Stretching zero-point energy of oxamide

Consider the 9 bonds of oxamide (SMILES NC(=O)C(N)=O), with the dihedral O–C–C–O near 180°, leaving out all other motion: 1 and 2 are C–N (1.346 Å, a = 2.05 Å⁻¹); 3 and 4 are C–O (1.220 Å, a = 2.22 Å⁻¹); 5 is C–C (1.550 Å, a = 1.88 Å⁻¹); 6 and 7 are N–H (1.015 Å, a = 2.12 Å⁻¹); 8 and 9 are N–H (1.012 Å, a = 2.11 Å⁻¹). With Δrᵢ a bond's extension and aᵢ its Morse parameter, let xᵢ = aᵢΔrᵢ ∈ ℝ, pᵢ = −i∂/∂xᵢ and yᵢ = 1 − exp(−xᵢ). Wilson's kinetic matrix and B3LYP/def2-SVP force constants, rounded and without couplings under 0.4%, give symmetric matrices g and f. In cm⁻¹, H = p·gp + y·fy, with

p·gp = 11(p₁² + p₂²) + 12.1(p₃² + p₄²) + 9.93p₅² + 80.6(p₆² + p₇²) + 79.8(p₈² + p₉²) − 7.6(p₁p₃ + p₂p₄) − 4(p₁p₅ + p₂p₅) − 4.9(p₁p₆ + p₂p₇) − 5.3(p₁p₈ + p₂p₉) − 6.2(p₃p₅ + p₄p₅) − 5.6(p₆p₈ + p₇p₉),
y·fy = 47100(y₁² + y₂²) + 65600(y₃² + y₄²) + 28700y₅² + 40900(y₆² + y₇²) + 42300(y₈² + y₉²) − 1300y₁y₂ + 14000(y₁y₃ + y₂y₄) + 1700(y₁y₄ + y₂y₃) + 4000(y₁y₅ + y₂y₅) + 2100(y₁y₆ + y₂y₇) + 880(y₁y₈ + y₂y₉) + 960y₃y₄ + 7700(y₃y₅ + y₄y₅) − 840(y₃y₆ + y₄y₇) − 750(y₃y₇ + y₄y₆) − 440(y₃y₈ + y₄y₉) − 380(y₅y₆ + y₅y₇) − 530(y₆y₈ + y₇y₉).

Bound its lowest eigenvalue E. All claims are about this model, not about experiment.

Bounds, including any figure marked "at least", are rounded outwards (lower ones down, upper ones up); within lower bounds, ε and d·η/2 are rounded up, and the bonds' energies down. The percentages below come from the printed numbers.

Uncoupled, each bond would be a Morse oscillator with energy √(gᵢᵢfᵢᵢ) − gᵢᵢ/4, in all 2·717.042 + 2·887.907 + 531.363 + 2·1795.488 + 2·1817.314 = 10966.865. Since |2gᵢⱼpᵢpⱼ| ≤ ε(gᵢᵢpᵢ² + gⱼⱼpⱼ²) for ε = |gᵢⱼ|/√(gᵢᵢgⱼⱼ), and likewise for f, paying for the cross terms leaves the shares (0.305, 0.305, 0.387, 0.387, 0.05, 0.882, 0.882, 0.875, 0.875) of the gᵢᵢ and (0.755, 0.755, 0.739, 0.739, 0.7, 0.946, 0.946, 0.978, 0.978) of the fᵢᵢ. So E ≥ 2·344.56 + 2·475.28 + 99.74 + 2·1640.7 + 2·1682.13 = 8385.08, and with one quantum in bond 5 the next level is at least 8583.84.

Completing a square with any vector field F(x) gives p·gp ≥ div F − F·g⁻¹F. Take F = N(y − η) for a matrix N with diagonal d, so that div F = Σdᵢ(1 − yᵢ), and put η = f⁻¹d/2. What remains is a quadratic form, and

E ≥ tr N − d·η/2 whenever f − Nᵀg⁻¹N ⪰ 0.

For N = diag(423.3, 423.3, 574.3, 574.3, 224.6, 1708.4, 1708.4, 1725, 1725) that matrix has the pivots 25900, 25500, 27100, 25200, 18700, 3690, 3600, 1710, 2.16, and E ≥ 9086.6 − 75.30. The choice N = √(gf) makes the matrix vanish. Its trace is half the sum of the harmonic frequencies 802.9, 1318.6, 1399.8, 1803.0, 1814.7, 3574.1, 3574.2, 3731.4, 3731.4, which before their rounding is at least 10875.06. It has d = (684.74, 684.74, 860.83, 860.83, 482.24, 1814.55, 1814.55, 1836.30, 1836.30) and η = (0.00540, 0.00540, 0.00584, 0.00584, 0.00638, 0.0223, 0.0223, 0.0218, 0.0218), whose unrounded values give d·η/2 ≤ 90.85.

From above, take the product of exp(−bᵢ(1 − mᵢ)xᵢ + bᵢyᵢ), with b = (65.44, 65.44, 73.63, 73.63, 53.76, 22.53, 22.53, 23.02, 23.02) and means ⟨y⟩ = m = (0.00572, 0.00572, 0.00598, 0.00598, 0.00719, 0.0223, 0.0223, 0.0218, 0.0218). Its energy is 5438.69 (kinetic) + 5438.60 (variances) + 91.78 (m·fm). Ritz's method multiplies it by polynomials in y. Each distance below is to the best opposite bound, 10784.21 or 10785.19, relative to the anharmonic correction 90.85.

method | bound | distance | time
N diagonal | ≥ 9011.30 | 1950% | 30 ms
N on bonds that meet (33 entries) | ≥ 10716.4 | 76% | 80 ms
N full (81 entries) | ≥ 10784.21 | 1.1% | 60 ms
degree 0 (1 function) | ≤ 10969.1 | 204% | 70 ms
degree 2 (55 functions) | ≤ 10806.1 | 24% | 90 ms
degree 4 (715 functions) | ≤ 10787.6 | 3.7% | 100 ms
degree 6 (5005 functions) | ≤ 10785.19 | 1.1% | 400 ms

Temple's inequality cannot start, since 8583.84 is 2200 below the trial energy. So 10784.21 ≤ E ≤ 10785.19 for oxamide, and the uncoupled value is too high by at least 180.

Forcing some entries of N to zero, and maximizing its trace again, shows what the 5 kinds of pair with the largest |NᵢⱼNⱼᵢ| are worth; the loss is the fall in the lower bound. Couplings are relative to the geometric mean of the diagonal, and the correlation of the y's is the Ritz state's.

pairs | bonds | in g | in f | correlation | loss
(1,3) (2,4) | C–N, C–O | −0.329 | 0.126 | −0.230 | 350
(3,5) (4,5) | C–O, C–C | −0.283 | 0.089 | −0.188 | 230
(1,5) (2,5) | C–N, C–C | −0.191 | 0.054 | −0.136 | 170
(1,8) (2,9) | C–N, N–H | −0.089 | 0.010 | −0.046 | 120
(6,8) (7,9) | N–H, N–H | −0.035 | −0.006 | −0.014 | 150

For other masses, recalculate the full N, and the Ritz value at degree 6 with b and m adapted to the new g. A deuteron on bond 6 makes g₆₆ = 43.04 and 10302.78 ≤ E ≤ 10303.77. A deuteron on bond 8 makes g₈₈ = 42.59 and 10296.33 ≤ E ≤ 10297.33. In this model deuterium therefore prefers bond 8 (N–H), by at least 5.4 cm⁻¹.

Gaps and ratios use the printed bounds unless stated. Intermediate decimals and uncertified values are each rounded from full precision. The final lower bound is that of the full N, kept to eight decimals.